Quantum bond vibrations in a C₂₆H₁₆ skeleton with six six-membered rings

In a Su–Schrieffer–Heeger model without Coulomb terms, 26 π electrons in all, each of spin ½, move on 26 carbon atoms, bonded along 1–2–3–4–5–6–7–8–9–10–11–12–13–14–1, 3–12, 6–11, 9–18–17–16–15–10, 16–22–23–24–25–26–21–22, 17–19–20–21. The one-electron matrix h has −t on each of the 31 bonds, and each t is the coordinate of its own untruncated oscillator, with the potential (t − 1)²/κ and the quantum ω. In units of an unstrained bond's hopping, κ = 0.5 and ω = 0.1. Enclose the ground energy E, counted from the free oscillators' zero-point energy.

Bounds are rounded outwards (lower ones down, upper ones up), and both terms of a bond's energy are rounded so as to lower it. The tables' gaps come from the printed numbers.

At t = 1, det(x + h) = x²⁶ − 31x²⁴ + 419x²² − 3262x²⁰ + 16284x¹⁸ − 54911x¹⁶ + 128303x¹⁴ − 209533x¹² + 238004x¹⁰ − 184553x⁸ + 94221x⁶ − 29713x⁴ + 5131x² − 361. The occupied Hückel levels are −2.553, −2.373, −2.082, −1.809, −1.571, −1.472, −1.361, −1.228, −1.115, −0.935, −0.726, −0.632, −0.451, which before rounding give −36.615. A Lewis structure that doubles 1–14, 2–3, 4–5, 6–11, 7–8, 9–18, 10–15, 12–13, 16–17, 19–20, 21–26, 22–23, 24–25, at t = 1.5, gives E ≤ −13·2.5 = −32.5.

At any geometry the electrons' energy is at least −tr|X|, with X = h − μ, and tr|X| ≤ tr(A + XA⁻¹X)/2 for every matrix A > 0. That is quadratic in the t's, so H lies above a set of softened harmonic oscillators. For μ = 0 and a diagonal A, each atom adds −A/2. A bond gains −ct², with c the mean of 1/A on its two atoms, and its ground energy is −c/(1 − κc) + (ω/2)(√(1 − κc) − 1).
A = 2.1, as in McClelland's bound, gives E ≥ −26·1.05 − 31(0.625 + 0.0064) = −46.8734. Better, take A = 1.9 on the 16 atoms with two bonds and 2.3 on the ten atoms with three bonds:
nine bonds of type 2–2: c = 10/19, 1 − κc = 14/19, energy −0.7143 − 0.0071
14 bonds of type 2–3: c = 210/437, 1 − κc = 332/437, energy −0.6326 − 0.0065
eight bonds of type 3–3: c = 10/23, 1 − κc = 18/23, energy −0.5556 − 0.0058
So E ≥ −(16·1.9 + 10·2.3)/2 − 9·0.7214 − 14·0.6391 − 8·0.5614 = −46.6312.

From above, relaxing the bonds to t = 1 + κp, with p the bond order, moves the levels to −3.26, −3.05, −2.70, −2.36, −2.06, −1.92, −1.77, −1.58, −1.44, −1.22, −1.00, −0.86, −0.64, at an elastic cost of 5.567. From the unrounded levels, that determinant gives E ≤ −42.165, and mixing in states with one phonon and one electron–hole pair gives E ≤ −42.240 (30 ms). The unrounded levels' HOMO–LUMO gap goes from 0.901 to 1.282. The tables give upper minus lower bound relative to the upper bound's gain over Hückel, here 5.625. The choice A = |X|, with μ at the Fermi level, makes the inequality exact at one geometry. At the relaxed one its diagonal is 1.77, 1.71, 2.05, 1.71, 1.72, 2.04, 1.71, 1.71, 2.05, 2.02, 1.96, 2.03, 1.72, 1.76, 1.65, 2.01, 2.05, 1.63, 1.71, 1.71, 2.05, 2.01, 1.72, 1.76, 1.77, 1.71. The first two rows are worked above, and each later bound is a separate certificate with a full matrix A.
A | E ≥ | gap
a number | −46.8734 | 82%
by number of bonds | −46.6312 | 78%
|X| with every t ≈ 1.30 | −42.526 | 5.1%
|X| at the relaxed geometry | −42.454 | 3.8%
optimized (9 ms) | −42.452 | 3.8%

At the relaxed geometry the comparison potential touches the true one and is convex, so for classical nuclei that geometry is the global minimum (to 10⁻⁶ in energy). The optimized A leaves frequencies of 0.74 to 0.88 times ω. Against the determinant it loses 0.287, 0.77% of that in the potential's minimum and 99.23% in zero-point energy, while the phonon admixture gains 0.075. Uncertified:
bonds | Hückel p | relaxed t | mean t in the lower bound
1–2, 13–14 | 0.71 | 1.36 | 1.36
1–14 | 0.62 | 1.30 | 1.30
2–3 | 0.57 | 1.28 | 1.28
3–4 | 0.52 | 1.25 | 1.25
3–12 | 0.53 | 1.27 | 1.27
4–5 | 0.76 | 1.39 | 1.39
5–6 | 0.53 | 1.25 | 1.25
6–7 | 0.51 | 1.24 | 1.25
6–11 | 0.58 | 1.30 | 1.30
7–8 | 0.77 | 1.40 | 1.39
8–9 | 0.51 | 1.24 | 1.24
9–10, 16–17 | 0.51 | 1.26 | 1.26
9–18, 10–15 | 0.61 | 1.31 | 1.30
10–11 | 0.48 | 1.23 | 1.23
11–12 | 0.49 | 1.24 | 1.24
12–13 | 0.58 | 1.28 | 1.28
15–16 | 0.63 | 1.32 | 1.32
16–22 | 0.45 | 1.21 | 1.21
17–18 | 0.62 | 1.31 | 1.31
17–19, 20–21 | 0.50 | 1.23 | 1.23
19–20 | 0.78 | 1.40 | 1.40
21–22 | 0.54 | 1.28 | 1.28
21–26 | 0.58 | 1.29 | 1.29
22–23 | 0.59 | 1.30 | 1.30
23–24, 25–26 | 0.70 | 1.35 | 1.35
24–25 | 0.63 | 1.31 | 1.31

one change | range of relaxed t | E ≥, relaxed A | E ≥, optimized A | E ≤ | gap
ω = 0.03 | as above | −42.252 | −42.252 | −42.188 | 1.1%
ω = 0.3 | as above | −43.031 | −43.012 | −42.368 | 11%
ω = 0.5 | as above | −43.608 | −43.556 | −42.475 | 18%
ω = 1 | as above | −45.050 | −44.864 | −42.688 | 36%
κ = 0.1 | 1.04 to 1.08 | −37.789 | −37.789 | −37.741 | 4.3%
κ = 0.2 | 1.09 to 1.16 | −38.959 | −38.959 | −38.866 | 4.1%
κ = 0.3 | 1.13 to 1.24 | −40.126 | −40.125 | −39.990 | 4.0%
κ = 1.2 | 1.47 to 2.02 | −50.566 | −50.559 | −50.128 | 3.2%
κ = 1.5 | 1.56 to 2.30 | −54.041 | −54.032 | −53.523 | 3.0%